Error bounds on the π population of C4 in NH₂CHCHCHCH₂

C₄H₇N is the planar all-trans zigzag NH₂–CH–CH–CH–CH₂, numbered 1 to 5 in that order. Its chain bonds lie in the yz plane at ±30° to +y, with the even atoms towards +z, and all its angles are 120°. It has N1–C2 = 1.37, C2–C3 = 1.36, C3–C4 = 1.45, C4–C5 = 1.35, N–H = 1.01 and C–H = 1.09 Å. Ĥ is the Coulomb Hamiltonian of 6 π electrons (32 more are frozen) in 5 orbitals: π₁² π₂² π₃² of Hartree–Fock (RHF) in cc-pVDZ, and the 2 virtual π combinations closest to the STO-3G space. Its rounded integrals define a finite-basis problem, not the continuum one. Energies are in mEh, with totals counted from E(RHF) = −209.964 Eh. The Fock levels are π₁ −503 (54% on N1), π₂ −397 (37% on C4), π₃ −260 (29% each on C3 and C5), π₄ 246 (35% on C2) and π₅ 403 (33% on C4). Percentages are uncertified weights of orbitals on atoms and, below, of vectors in excitations i → a of the RHF determinant (only the largest are listed).

ψ is the lowest of 50 ¹A′ states (in Cs), and A is the π population of C4, the number of electrons in its atomic orbital. Operators are projected on these states. Atomic orbitals are the valence STO-3G functions, projected on the active orbitals and Löwdin-orthogonalized. Enclose ⟨A⟩ in ψ from the means E, a and standard deviations σ, Δ of Ĥ, A in trial states φ: the normalized Møller–Plesset wavefunctions through a given order. A sharp floor under the second level may be used. Bounds are rounded outwards. Widths are taken from the printed bounds; other table entries, intermediate steps and diagnostics use unrounded values.

As an exception, ratios quoted in the text come from the printed numbers. Bounds on sin θ and the margin after ± are rounded up, and the worst-case cos θ down.

The one-electron matrix of A has the rounded eigenvalues 0 (×4), 1. Filling the unrounded ones from either end with 3 pairs gives A₋ = 0 ≤ A ≤ A₊ = 2. Shell by shell, RHF gives 2×0.0308 (π₁) + 2×0.3747 (π₂) + 2×0.0701 (π₃) ≈ 0.951. The determinant's Δ² = 2×0.351² (π₂ → π₅) + 2×0.270² (π₂ → π₄) + 2×0.152² (π₃ → π₅) + 2×0.117² (π₃ → π₄) + 2×0.101² (π₁ → π₅) + 2×0.0776² (π₁ → π₄) ≈ 0.706², and its σ² = 188² is 24% π₂ π₃ → π₄ π₅, 15% π₃² → π₄² and 11% π₃² → π₅². The second ¹A′ level (26% π₂ → π₄), rounded down, is β = 287. A verified Cholesky factorization of Ĥ − β plus a rank-one term proves that only ψ lies below it (this step needs the whole matrix, and is not timed below).

Write ψ = φ cos θ + χ sin θ, with χ ⊥ φ. Any admixture of levels above β adds to the spread of φ's energy, so (Temple, Eckart) tan θ ≤ σ/(β − E), which for order 1 is 82.35/(287 + 37.3): at worst, sin θ = 0.247 and cos θ = 0.9690. If B ⪰ 0 has mean b in φ, Cauchy–Schwarz gives ⟨B⟩ ≥ ⟨ψ|B|φ⟩²/b ≥ (b cos θ − Δ sin θ)²/b for a positive bracket (Weinhold). Here a = 0.953 and Δ = 0.6442. For B = A the bracket is 0.953×0.9690 − 0.6442×0.247 = 0.764, so ⟨A⟩ ≥ 0.764²/0.953 ≈ 0.61. For B = 2 − A the bracket is 1.047×0.9690 − 0.6442×0.247 = 0.855, so ⟨A⟩ ≤ 2 − 0.855²/1.047 ≈ 1.30. Without Δ, the bound a ± (A₊ − A₋) sin θ = 0.953 ± 0.493 is 1.4 times as wide.

The same steps for each trial state, with the milliseconds taken to find it, give:
φ | dimension | ms | E | σ | a | Δ | sin θ ≤ | lower | upper
RHF | 1 | <0.1 | 0.0 | 188 | 0.951 | 0.706 | 0.549 | 0.17 | 1.78
order 1 | 28 | 0.2 | −37.3 | 82.3 | 0.953 | 0.644 | 0.247 | 0.61 | 1.30
order 2 | 50 | 0.2 | −44.8 | 40.3 | 0.959 | 0.614 | 0.121 | 0.80 | 1.12
order 3 | 50 | 0.3 | −46.5 | 20.6 | 0.963 | 0.600 | 0.0617 | 0.88 | 1.04
order 4 | 50 | 0.3 | −46.9 | 10.6 | 0.965 | 0.593 | 0.0317 | 0.927 | 1.004
order 6 | 50 | 0.3 | −47.1 | 2.63 | 0.967 | 0.589 | 0.00787 | 0.957 | 0.977
order 8 | 50 | 0.4 | −47.1 | 0.618 | 0.9670 | 0.588 | 0.00186 | 0.9648 | 0.9693

The RHF value, 0.95121, is first excluded by order 6, and order 8 proves that correlation in this space raises ⟨A⟩ by 0.0135 to 0.0181. The width at order 8 is 28% of 0.0158, the distance from RHF's 0.9512 to the uncertified true 0.9670.

Diagonalization (uncertified) gives E₀ = −47.09 and ⟨A⟩ = 0.96702, and locates the slack. For some of the trial states, the table compares the bound on sin θ that an exact E₀ would allow with the true value, and then shows what the error χ is made of and how much it changes ⟨A⟩:
φ | E − E₀ | Eckart's √((E − E₀)/(β − E₀)) | true sin θ | χ | cosine of χ and (A − a)φ | linear term, sin 2θ ⟨χ, Aφ⟩ | ⟨A⟩ − a
order 1 | 9.7 | 0.18 | 0.12 | 84% doubles | 0.093 | 0.015 | 0.014
order 2 | 2.3 | 0.084 | 0.062 | 71% doubles | 0.11 | 0.0081 | 0.0078
order 3 | 0.57 | 0.042 | 0.031 | 63% doubles | 0.10 | 0.0038 | 0.0037
order 4 | 0.14 | 0.021 | 0.015 | 60% doubles | 0.084 | 0.0015 | 0.0015
order 6 | 0.0083 | 0.0050 | 0.0038 | 63% doubles | 0.031 | 0.00014 | 0.00014

At order 2, the bound on sin θ is 2.0 times the truth: it allows for an error only 334 above E₀, while the root-mean-square excitation is 652. For order 2, (A − a)φ is 97% singles and χ mainly doubles, and taking the two as parallel overstates the linear term 9.1-fold.

With order 8's sin θ ≤ 0.00186, the same quantity at some other places is bounded too:
place | range | RHF | a | Δ | lower | upper
N1 | [0, 2] | 1.8423 | 1.8493 | 0.363 | 1.8479 | 1.8507
C2 | [0, 2] | 0.9269 | 0.9676 | 0.602 | 0.9653 | 0.9699
C3 | [0, 2] | 1.1743 | 1.1405 | 0.594 | 1.1383 | 1.1428
C5 | [0, 2] | 1.1054 | 1.0755 | 0.564 | 1.0734 | 1.0777

This proves the order {C4, C2} < C5 < C3 < N1.

Varying C2–C3, with new orbitals, order 8 gives:
C2–C3 | β − E | σ | sin θ ≤ | range | a | Δ | lower | upper
1.20 Å | 376 | 0.423 | 0.00113 | [0, 2] | 0.9674 | 0.584 | 0.9660 | 0.9687
1.36 Å | 334 | 0.618 | 0.00186 | [0, 2] | 0.9670 | 0.588 | 0.9648 | 0.9693
1.50 Å | 292 | 0.829 | 0.00285 | [0, 2] | 0.9667 | 0.592 | 0.9633 | 0.9701
1.60 Å | 264 | 1.01 | 0.00381 | [0, 2] | 0.9662 | 0.594 | 0.9616 | 0.9708